Closed-walk bounds for the Γ-matrix Kitaev model on a bond-depleted square lattice, K = (3, 3, 1, 2)

Spins 3/2, each with five anticommuting Hermitian matrices Γ that square to 1, sit on an infinite square lattice with 1/6 of its bonds removed. Its 2D cell has six sites (A1, A2, B1 to B4), and A2(1,0) is A2 shifted by (1,0) cells. Each cell's ten bonds form four symmetry classes:
class 1, K₁ = 3: A1–A2, A1–A2(1,0) (making chains)
class 2, K₂ = 3: B1–B2, B3–B4 (making dimers)
class 3, K₃ = 1: B1–B3, B2–B4 (making dimers)
class 4, K₄ = 2: A1–B2, A1–B3(1,1), A2–B1, A2–B4(0,1) (making three-site paths)
A site uses a different Γ for each of its bonds in H = Σ K ΓᵢΓⱼ. Bound the ground-state energy per site, e, without assuming a flux sector.

Bounds are rounded outwards (lower ones down, upper ones up), and any percentage after “over” down. Gaps come from the printed bounds.

Kitaev's mapping turns H into free Majorana fermions with conserved bond signs uᵢⱼ = −uⱼᵢ = ±1. For the best signs, e = −⟨|ε|⟩/2, averaged over the eigenvalues ε of Mᵢⱼ = iKuᵢⱼ. Row sums show |ε| ≤ 10. The moments μₙ = ⟨εⁿ⟩ count closed walks, and odd loops cancel against their reverses. Let w₁, w₂, w₃ be the mean product of iu around these loops, from −1 (π flux) to 1:
w₁: A1–A2–B1–B2, two squares a cell
w₂: B1–B2–B4–B3, one square a cell
w₃: A1–A2–B1–B3–B4–B2, two hexagons a cell
With ΣK² = 26 at A1 and 14 at B1,
  μ₂ = 18
  μ₄ = 582 + 96w₁ + 12w₂
  μ₆ = 23828 + 7776w₁ + 648w₂ + 144w₃
  μ₈ = 1090482 + 507840w₁ + 31440w₂ + 17088w₃ + 14592v
where −1 ≤ v ≤ 1 averages the four further loops a cell that 8 steps can trace.

Cauchy–Schwarz gives e ≥ −√μ₂/2 ≥ −2.1214. An even polynomial that touches t = |ε| from above at 3 and 6 uses more:
  32076 + 6075t² − 108t⁴ + t⁶ − 26244t = (t − 3)²(t − 6)²(99 + 18t + t²) ≥ 0.
Averaging gives 26244⟨|ε|⟩ ≤ 102398 − 2592w₁ − 648w₂ + 144w₃, which is at most 105782, at w₁ = −1, w₂ = −1 and w₃ = 1. So e ≥ −52891/26244 > −2.0154.

For a trial sector, take u = 1 along each bond as listed, but −1 on A1–A2(1,0) and B1–B3, repeated in every cell. Then w₁ = −1, w₂ = −1 and w₃ = 1, and this sector has μ₄ = 474 and μ₆ = 15548. Hölder's inequality gives e ≤ −√(μ₂³/μ₄)/2 ≤ −1.7538, and polynomials under |ε| of degree 8, 12 and 60 give −1.9281, −1.9562 and −1.9803. An uncertified band sum is −1.9811.

Any even polynomial above |ε| on [0, 10] bounds e from below once every loop is given its worst flux. A linear program picks one of each degree, and Sturm's theorem checks it. The last two columns describe the uncertified optimum, and like the gap they use the loop relations.
degree | loop types | e ≥ | with loop relations | relative gap to −1.9803 | touches at t | w₁, w₂, w₃
2 | 0 | −2.1214 | −2.1214 | 7.1% | 4.2 | –
4 | 2 | −2.0759 | −2.0759 | 4.8% | 4.0, 10.0 | −1, −1
6 | 3 | −2.0149 | −2.0149 | 1.7% | 3.2, 6.1 | −1, −1, 1
8 | 6 | −2.0148 | −2.0104 | 1.5% | 3.1, 5.9, 10.0 | −1, −1, 1
10 | 15 | −2.0011 | −1.9946 | 0.72% | 2.2, 4.4, 6.6 | −1, −1, 1
12 | 48 | −2.0011 | −1.9932 | 0.65% | 2.1, 4.3, 6.5, 10.0 | −1, −1, 1
14 | 118 | −2.0011 | −1.9882 | 0.40% | 1.6, 3.8, 5.4, 6.7 | −1, −1, 1
The 5984 loop relations at degree 14 are among the linear inequalities that follow when two loops' signs fix that of a third.

The best lower bound is the table's entry for degree 14 with loop relations, from a separate polynomial that isn't printed. So −1.9882 ≤ e ≤ −1.9803. At degree 14 with the loop relations, w₁ ≥ −0.83 would force e ≥ −1.9798, so over 91% of those squares have π flux; and w₂ ≥ −0.56 would force e ≥ −1.9802, so over 78% of those squares have π flux; and w₃ ≤ 0.56 would force e ≥ −1.9802, so over 78% of those hexagons have zero flux.